Bounds from concavity in the t–J–V model on a chain with four-rings, 10-rings and six sites per cell at n = 2/3

Spin-½ electrons move on an infinite one-dimensional lattice with sites A, B, C, D, E and F in each cell, and the operators c are projected so that no site is doubly occupied. Each cell's bonds, with the far end's cell offset in brackets, are of three types:
  α: A–D, A–F, B–D, B–F, D–E, E–F
  β: C–F(1), D–C(1)
  γ: F–D(1)
Coordination numbers are 2 for A, B, C and E, and 5 for D and F.

  H = Σ_bonds [−t T_ij + V n_i n_j + J(S_i·S_j − (1/4) n_i n_j)],

with T_ij = Σ_σ (c†_iσ c_jσ + h.c.), n_i = n_i↑ + n_i↓ and S_i the spin at i. Here t = 1, V = 2 and J = 1.5. There are n = 2/3 electrons per site, or 4 per cell, and e is the ground-state energy per site. What do energy bounds at other values of J prove about w = ⟨∂H/∂J⟩ per site, in any ground state at J = 1.5?

Bounds on e and w are rounded outwards (lower ones down, upper ones up). Gaps come from the printed numbers.

Here w = ⟨S_i·S_j on α bonds⟩ − 0.25⟨n_i n_j on α bonds⟩ + (1/3)⟨S_i·S_j on β bonds⟩ − (1/12)⟨n_i n_j on β bonds⟩ + (1/6)⟨S_i·S_j on γ bonds⟩ − (1/24)⟨n_i n_j on γ bonds⟩, averaged over equivalent terms. The ground state at J = 1.5 is a trial state at any other J, so e(J) ≤ e(1.5) + (J − 1.5)w. A lower bound at a larger J therefore limits w from below, and one at a smaller J from above.

Lower bounds come from Anderson's argument. In a symmetry-averaged state equivalent terms have equal means, so one cell of H − μ Σ n_i has the same mean as any cluster operator h with the same total coefficient for each type of term. That mean is at least the lowest level of h over all particle numbers. The equivalent sites are A ~ B ~ E and D ~ F. The coefficients are optimized on the sites C0 A1 D1 F1 D2, and then on C0 F0 A1 B1 D1 E1 F1 C2 D2 F3, there with T_ij and S_i·S_j allowed on further pairs, in 13 s a point. Sites are named by position, so B1 is site B of cell 1. Upper bounds are from matrix-product states of bond dimension up to 56. The gap between the two is given relative to the energy that the upper bound gains over uncorrelated sites, filled at random.

At J = 1.5, with sites numbered from 1 as listed, the coefficients on five sites, at μ = 3.26, round to
  h = −2.6 T_23 − 3.4 T_24 − 2 T_14 − T_45 + 2.63 S_2·S_3 + 6.37 S_2·S_4 + 3 S_1·S_4 + 1.5 S_4·S_5 + 3.49 n_2 n_3 + 6.26 n_2 n_4 + 3.25 n_1 n_4 + 1.625 n_4 n_5 − 9.78 n_2 − 3.26 n_1 − 2.34 n_3 − 3.79 n_4 − 0.39 n_5.
With 0, 1, 2, … electrons the lowest levels are about 0.00, −11.99, −16.334, −16.336, −16.18, −11.09. The proved minimum gives e ≥ [−16.3364 + 3.26 × 4]/6 = −0.5494. A separate certificate, not shown, has less rounded coefficients, and its own minimum over all particle numbers gives −0.5493.

At J = 3, the coefficients on five sites, at μ = 1.14, round to
  h = −2.21 T_23 − 3.79 T_24 − 2 T_14 − T_45 + 5.95 S_2·S_3 + 12.05 S_2·S_4 + 6 S_1·S_4 + 3 S_4·S_5 + 3.18 n_2 n_3 + 4.32 n_2 n_4 + 2.5 n_1 n_4 + 1.25 n_4 n_5 − 3.42 n_2 − 1.14 n_1 − 1.46 n_3 − 0.12 n_4 − 0.7 n_5.
The levels are about 0.00, −6.80, −10.792, −10.787, −10.782, −7.88. The proved minimum gives e ≥ [−10.7920 + 1.14 × 4]/6 ≥ −1.0387. A separate certificate with less rounded coefficients gives −1.0380.

The table's other lower bounds, including all those on 10 sites, come from separate certificates that are not shown. Unless stated otherwise, what follows uses the better lower bound in each row.
J | lower bound, 5 sites | lower bound, 10 sites | upper bound | uncorrelated sites | gap
0 | −0.2974 | −0.2057 | – | – | –
0.375 | −0.3429 | −0.2214 | – | – | –
0.75 | −0.3995 | −0.2400 | −0.2349 | 1.2083 | 0.35%
1.125 | −0.4682 | −0.2622 | – | – | –
1.5 | −0.5493 | −0.2892 | −0.2783 | 1.0833 | 0.80%
2.25 | −0.7610 | −0.3664 | – | – | –
3 | −1.0380 | −0.5108 | −0.4549 | 0.8333 | 4.3%
4.5 | −1.7201 | −1.0987 | – | – | –
6 | −2.5117 | −1.8484 | – | – | –

The chords from J = 1.5 are:
  to 0: w ≤ (−0.2783 + 0.2057)/1.5 ≤ −0.048
  to 0.375: w ≤ (−0.2783 + 0.2214)/1.125 ≤ −0.050
  to 0.75: w ≤ (−0.2783 + 0.2400)/0.75 ≤ −0.051
  to 1.125: w ≤ (−0.2783 + 0.2622)/0.375 ≤ −0.042
  to 2.25: w ≥ (−0.3664 + 0.2783)/0.75 ≥ −0.118
  to 3: w ≥ (−0.5108 + 0.2783)/1.5 ≥ −0.155
  to 4.5: w ≥ (−1.0987 + 0.2783)/3 ≥ −0.274
  to 6: w ≥ (−1.8484 + 0.2783)/4.5 ≥ −0.349
So −0.118 ≤ w ≤ −0.051, from J = 2.25 and 0.75. The trial state has −0.068 (uncertified). With five sites the range is −0.481 to 0.013. The short chord to 1.125 is not the best, and over so small a step the gap 0.0109 amounts to 0.029 in w.

At J = 0.75 the best chords go to 1.5 and 0: w ≥ (−0.2892 + 0.2349)/0.75 ≥ −0.073 and w ≤ (−0.2349 + 0.2057)/0.75 ≤ −0.038, against −0.049 in the trial state.
At J = 3 the best chords go to 4.5 and 2.25: w ≥ (−1.0987 + 0.4549)/1.5 ≥ −0.430 and w ≤ (−0.4549 + 0.3664)/0.75 ≤ −0.118, against −0.211 in the trial state.
Thus w falls by at least 0.045 from J = 0.75 to 3. Concavity also fills in the table: e(1.875) is at least the average of −0.2892 and −0.3664, so at least −0.3278, and at most −0.2783 + 0.375 × (−0.051) ≤ −0.2974.